A sum of squares for seven Pauli strings on two qubits

Each site has a spin ½ with Pauli matrices X, Y, Z, and a string is a product of these. Enclose the lowest eigenvalue E₀ of
  (a) H = −2X₁ − X₁X₂ − Z₁X₂ − 3Y₁X₂ − 2X₁Z₂ − 3Z₁Z₂ − 3Z₁Y₂
  (b) H = −X₁ − 3X₁X₂ − 4Z₁X₂ + 3Y₁X₂ − X₁Z₂ − 4Z₁Z₂ + 3Z₁Y₂
  (c) H = 3X₁ + X₁X₂ − Z₁X₂ − 4Y₁X₂ + 3X₁Z₂ − 2Z₁Z₂ + Z₁Y₂

Bounds are rounded outwards (lower ones down, upper ones up). Unless stated otherwise, percentages come from the rounded numbers as printed.

(a) Giving each term its own lowest eigenvalue, E₀ ≥ −15. The aim is to write the energy as a constant plus squares A†A, whose means cannot be negative. In A†A, two strings with real coefficients leave a cross term only if they commute, and a relative factor i reverses that. Take
  A₁ = 7 − 2X₁X₂ − 7X₁Z₂ − 11Z₁Z₂ − 4Z₁Y₂ + Z₂ + 2iX₁ + 4iZ₁ − 2iY₁ − 5iX₂ + 3iY₁Z₂ + 2iY₁Y₂ + 4X₁Y₂
    A₁†A₁ = 318 − 48X₁X₂ − 94X₁Z₂ − 142Z₁Z₂ − 150Z₁Y₂ + 2Z₂ − 96X₁ + 4Z₁ + 4Y₁Z₂ + 4Y₁Y₂ + 2X₁Y₂ + 2Y₂ − 136Y₁X₂ − 48Z₁X₂
Let W = A₁†A₁, and compare it with the energy term by term:
operator | coefficient in W | in 48H
X₁ | −96 | −96
X₁X₂ | −48 | −48
Z₁X₂ | −48 | −48
Y₁X₂ | −136 | −144
X₁Z₂ | −94 | −96
Z₁Z₂ | −142 | −144
Z₁Y₂ | −150 | −144
Z₂ | 2 | 0
Z₁ | 4 | 0
Y₁Z₂ | 4 | 0
Y₁Y₂ | 4 | 0
X₁Y₂ | 2 | 0
Y₂ | 2 | 0
1 | 318 | 0
So 48H = W − 318 − 8Y₁X₂ − 2X₁Z₂ − 2Z₁Z₂ + 6Z₁Y₂ − 2Z₂ − 4Z₁ − 4Y₁Z₂ − 4Y₁Y₂ − 2X₁Y₂ − 2Y₂. As ⟨W⟩ ≥ 0 and no string's mean exceeds 1 in size, E₀ ≥ (−318 − 8 − 2 − 2 − 6 − 2 − 4 − 4 − 4 − 2 − 2)/48 = −59/8 = −7.375.

For an upper bound, take the state (unnormalized, with Z = 1 on ↑):
  7|↑↑⟩ + (1 + 2i)|↑↓⟩ + (1 + i)|↓↑⟩ + (2 + 5i)|↓↓⟩ on sites 1 and 2, with ⟨X₁⟩ = 38/85, ⟨X₁X₂⟩ = 2/5, ⟨X₁Z₂⟩ = −2/17, ⟨Y₁X₂⟩ = 4/5, ⟨Z₁X₂⟩ = 0, ⟨Z₁Y₂⟩ = 22/85, ⟨Z₁Z₂⟩ = 71/85
This gives ⟨H⟩ = −2·(38/85) − 2/5 − 3·(4/5) − 2·(−2/17) − 3·(71/85) − 3·(22/85) = −573/85 ≤ −6.7411.

Hence −7.375 ≤ E₀ ≤ −6.7411, a gap of 9.4% of the trial energy's depth below the spectrum's mean (at 0). Numerically (uncertified) E₀ ≈ −6.7781, so the lower bound has 94% of the slack.

(b) Term by term, E₀ ≥ −19. Take
  A₁ = 2X₁ − X₂ − 3Y₁ + iY₂ + iX₁X₂ + 4iY₁X₂ − 4iX₁Y₂
    A₁†A₁ = 48 − 4X₁X₂ − 22Z₁X₂ + 6Y₁X₂ + 2Z₂ − 8X₁ − 8X₁Z₂ + 24Z₁Y₂ − 32Z₁Z₂
  A₂ = 11 − 9X₁X₂ + 8Y₁X₂ − Z₂ − 4iX₁ − 2iY₁
    A₂†A₂ = 287 − 198X₁X₂ + 176Y₁X₂ − 22Z₂ − 100Z₁X₂
Let W = 10A₁†A₁ + A₂†A₂:
operator | in W | in 80H
X₁ | 10·(−8) = −80 | −80
X₁X₂ | 10·(−4) − 198 = −238 | −240
Z₁X₂ | 10·(−22) − 100 = −320 | −320
Y₁X₂ | 10·6 + 176 = 236 | 240
X₁Z₂ | 10·(−8) = −80 | −80
Z₁Z₂ | 10·(−32) = −320 | −320
Z₁Y₂ | 10·24 = 240 | 240
Z₂ | 10·2 − 22 = −2 | 0
1 | 10·48 + 287 = 767 | 0
So 80H = W − 767 − 2X₁X₂ + 4Y₁X₂ + 2Z₂. Thus E₀ ≥ (−767 − 2 − 4 − 2)/80 = −155/16 = −9.6875.

For an upper bound, take the state:
  7|↑↑⟩ + (2 − 2i)|↑↓⟩ + (−1 − i)|↓↑⟩ + (5 − 4i)|↓↓⟩ on sites 1 and 2, with ⟨X₁⟩ = 11/50, ⟨X₁X₂⟩ = 7/10, ⟨X₁Z₂⟩ = −1/2, ⟨Y₁X₂⟩ = −16/25, ⟨Z₁X₂⟩ = 3/10, ⟨Z₁Y₂⟩ = −23/50, ⟨Z₁Z₂⟩ = 4/5
This gives ⟨H⟩ = −11/50 − 3·(7/10) − 4·(3/10) + 3·(−16/25) + 1/2 − 4·(4/5) + 3·(−23/50) = −9.52.

Hence −9.6875 ≤ E₀ ≤ −9.52, a gap of 1.8% of the trial energy's depth below the spectrum's mean (at 0). Numerically E₀ ≈ −9.5436, so the lower bound has 86% of the slack. Of the unrounded lower bound's slack in the ground state, in shares rounded to add up, the squares in turn hold 24%, 40%, and the leftover terms 36%.

(c) Term by term, E₀ ≥ −15. Take
  A₁ = Z₁X₂ + 2X₂ − Z₂ − 2iY₁X₂ + 5iX₁Z₂ + iY₁Z₂ + 9iZ₁Y₂ − 4Y₁Y₂
    A₁†A₁ = 133 + 4Z₁ + 20Z₁Y₂ + 68X₁ + 20X₁Y₂ − 2Z₂ + 28X₁Z₂ − 36Z₁Z₂ − 18Z₁X₂ − 90Y₁X₂ + 18X₁X₂ + 8X₂
  A₂ = 9X₁ − 2Z₁ + X₂ + 8Z₂ − 4Y₂ − 2X₁X₂ − Z₁Z₂
    A₂² = 171 + 18X₁X₂ + 144X₁Z₂ − 72X₁Y₂ − 36X₂ − 4Z₁X₂ − 32Z₁Z₂ + 16Z₁Y₂ + 4Z₂ − 4X₁ − 16Z₁ − 4Y₁Y₂
Let W = 4A₁†A₁ + A₂²:
operator | in W | in 90H
X₁ | 4·68 − 4 = 268 | 270
X₁X₂ | 4·18 + 18 = 90 | 90
Z₁X₂ | 4·(−18) − 4 = −76 | −90
Y₁X₂ | 4·(−90) = −360 | −360
X₁Z₂ | 4·28 + 144 = 256 | 270
Z₁Z₂ | 4·(−36) − 32 = −176 | −180
Z₁Y₂ | 4·20 + 16 = 96 | 90
Z₁ | 4·4 − 16 = 0 | 0
X₁Y₂ | 4·20 − 72 = 8 | 0
Z₂ | 4·(−2) + 4 = −4 | 0
X₂ | 4·8 − 36 = −4 | 0
Y₁Y₂ | −4 | 0
1 | 4·133 + 171 = 703 | 0
So 90H = W − 703 + 2X₁ − 14Z₁X₂ + 14X₁Z₂ − 4Z₁Z₂ − 6Z₁Y₂ − 8X₁Y₂ + 4Z₂ + 4X₂ + 4Y₁Y₂. Thus E₀ ≥ (−703 − 2 − 14 − 14 − 4 − 6 − 8 − 4 − 4 − 4)/90 = −763/90 ≥ −8.4778.

For an upper bound, take the state:
  7|↑↑⟩ + (1 + i)|↑↓⟩ − 4|↓↑⟩ + 4i|↓↓⟩ on sites 1 and 2, with ⟨X₁⟩ = −48/83, ⟨X₁X₂⟩ = −8/83, ⟨X₁Z₂⟩ = −64/83, ⟨Y₁X₂⟩ = 64/83, ⟨Z₁X₂⟩ = 14/83, ⟨Z₁Y₂⟩ = 46/83, ⟨Z₁Z₂⟩ = 47/83
This gives ⟨H⟩ = 3·(−48/83) − 8/83 − 14/83 − 4·(64/83) + 3·(−64/83) − 2·(47/83) + 46/83 = −662/83 ≤ −7.9759.

Hence −8.4778 ≤ E₀ ≤ −7.9759, a gap of 6.3% of the trial energy's depth below the spectrum's mean (at 0). Numerically E₀ ≈ −8.0036, so the lower bound has 94% of the slack. The squares hold 6%, 2%, and the leftover terms 92%.